Magnetization steps of spins 1/2 on a polyhedron of 12 triangles and 3 quadrilaterals

All 11 sites have spin s = 1/2. H = Σ J Sᵢ·Sⱼ over 24 bonds:
J = 1 on the path 1–2–…–11, 1–3, 1–7, 2–4, 2–6, 2–7, 3–7, 3–8, 4–11, 5–9, 5–10, 5–11, 6–9, 8–11, 9–11
Bound the lowest energy E(S) of each total spin. With M the total Sᶻ, which M are provably the ground state's in H − hM?

Bounds on E(S) are rounded outwards (lower ones down, upper ones up), and the largest ε is rounded up. Gaps, steps and percentages come from the printed numbers.

The polarized state has E(11/2) = 24×0.25 = 6. A magnon Σ uᵢS⁻ᵢ lowers this by ε if εuᵢ = Σⱼ J sⱼ(uᵢ − uⱼ). Here Σⱼ J sⱼ is 1.5 on {1,10}, 2.5 on {2,3,5,7,9,11} and 2 on {4,6,8}, which leads to ε(ε − 3)²(ε² − 3ε + 3/2)(ε² − 5ε + 11/2)³ = 0. The largest ε is the top root of ε² − 5ε + 11/2, just under 3.3661 (3-fold). Magnons are bosons whose hard cores and SᶻSᶻ repulsion (J > 0) only raise the energy, so E(11/2 − k) ≥ 6 − 3.3661k, and ε is the saturation field.

For S = 7/2, split H − (15/4)M into solvable pieces and their symmetry images, whose minima add up to a lower bound. S(A) sums the spins on the sites A, and a ⊗ b → c gives the sizes of two spins and of their sum. M′ is a piece's own M:
  (1/4) S₂·S(1,4) − (3/8)M′ is least at 1/2 ⊗ 1 → 1/2: (1/4)×(−1) − (3/8)×(1/2) = −7/16 [12 images]
  (1/8) S(1,2,3)² − (3/8)M′ is least at spin 1/2: (1/8)×(3/4) − (3/8)×(1/2) = −3/32; likewise S(1,2,7)², S(1,3,7)², S(5,9,10)², S(5,10,11)² and S(9,10,11)²
  (3/8) S(2,3,4)² − (9/8)M′ is least at spin 1/2: (3/8)×(3/4) − (9/8)×(1/2) = −9/32; likewise S(2,6,7)², S(3,7,8)², S(4,5,11)², S(5,6,9)² and S(8,9,11)²
Bonds in several pieces get their full J: 4×1/4 = 1 on 1–2; 3/4 + 1/4 = 1 on 2–3, 2–4 (and bonds equivalent by symmetry). The pieces' fields total 9×3/8 = 27/8 on 1, 10; 2×9/8 + 4×3/8 = 15/4 on 2…9, 11. The field missing on single spins costs at most 2×(3/8)×(1/2) = 3/8. Subtract the squares' s(s+1) terms, 27/4. The sum is −12×7/16 − 6×3/32 − 6×9/32 − 3/8 − 27/4 = −117/8, so at M = S, E(S) ≥ −117/8 + (15/4)S.

A moment bound minimizes ⟨H⟩ requiring only ⟨O†O⟩ ≥ 0 for spin polynomials O of a given degree (at degree 3, scalars and vectors on connected sites), and that S² acts as S(S+1) in the moments used. From degree 2 it also uses two facts about a sector's lowest state: ⟨[H, Sᵢ·Sⱼ×Sₖ]⟩ = 0, and ⟨[O, [H, O]]⟩ ≥ 0 for O = Σ c Sᵢ·Sⱼ. At S = 7/2 the sizes are 10 (<0.1 s), 116 (0.1 s) and 616 (0.5 s) moments. Certified bounds on E(S), with the pieces retuned for each S:
S | multiplets | magnons ≥ | pieces ≥ | degree 1 ≥ | degree 2 ≥ | degree 3 ≥ | trial ≤
9/2 | 10 | 2.633 | 2.250 | −1.922 | 2.420 | 2.633 | 2.634
7/2 | 44 | −0.733 | −1.500 | −4.588 | −0.679 | −0.576 | −0.572
5/2 | 110 | −4.099 | −5.000 | −6.652 | −2.970 | −2.875 | −2.781
3/2 | 165 | −7.465 | −6.600 | −8.121 | −4.573 | −4.455 | −4.331
1/2 | 132 | −10.831 | −6.750 | −9.001 | −5.486 | −5.383 | −5.369

Relative to the spectrum's width, about 6 + 5.369 = 11.369, the worst gaps to the trial energies are 48% for magnons (at S = 1/2), 20% for pieces (at S = 3/2), 40% for degree 1 (at S = 9/2), 2.1% for degree 2 (at S = 3/2) and 1.1% for degree 3 (at S = 3/2).

M = S is lowest wherever its trial energy − hS is below the lower bound − hS′ of every other spin S′. That proves these steps below saturation:
  M = 1/2 between h = 0 and −4.455 + 5.369 = 0.914
  M = 3/2 between h = −4.331 + 5.383 = 1.052 and −2.875 + 4.331 = 1.456
  M = 5/2 between h = −2.781 + 4.455 = 1.674 and −0.576 + 2.781 = 2.205
  M = 7/2 between h = −0.572 + 2.875 = 2.303 and 2.633 + 0.572 = 3.205
  M = 9/2 between h = 2.634 + 0.576 = 3.21 and 6 − 2.634 = 3.366
The widest of these, at 1/11 of the full M, spans 27% of the saturation field.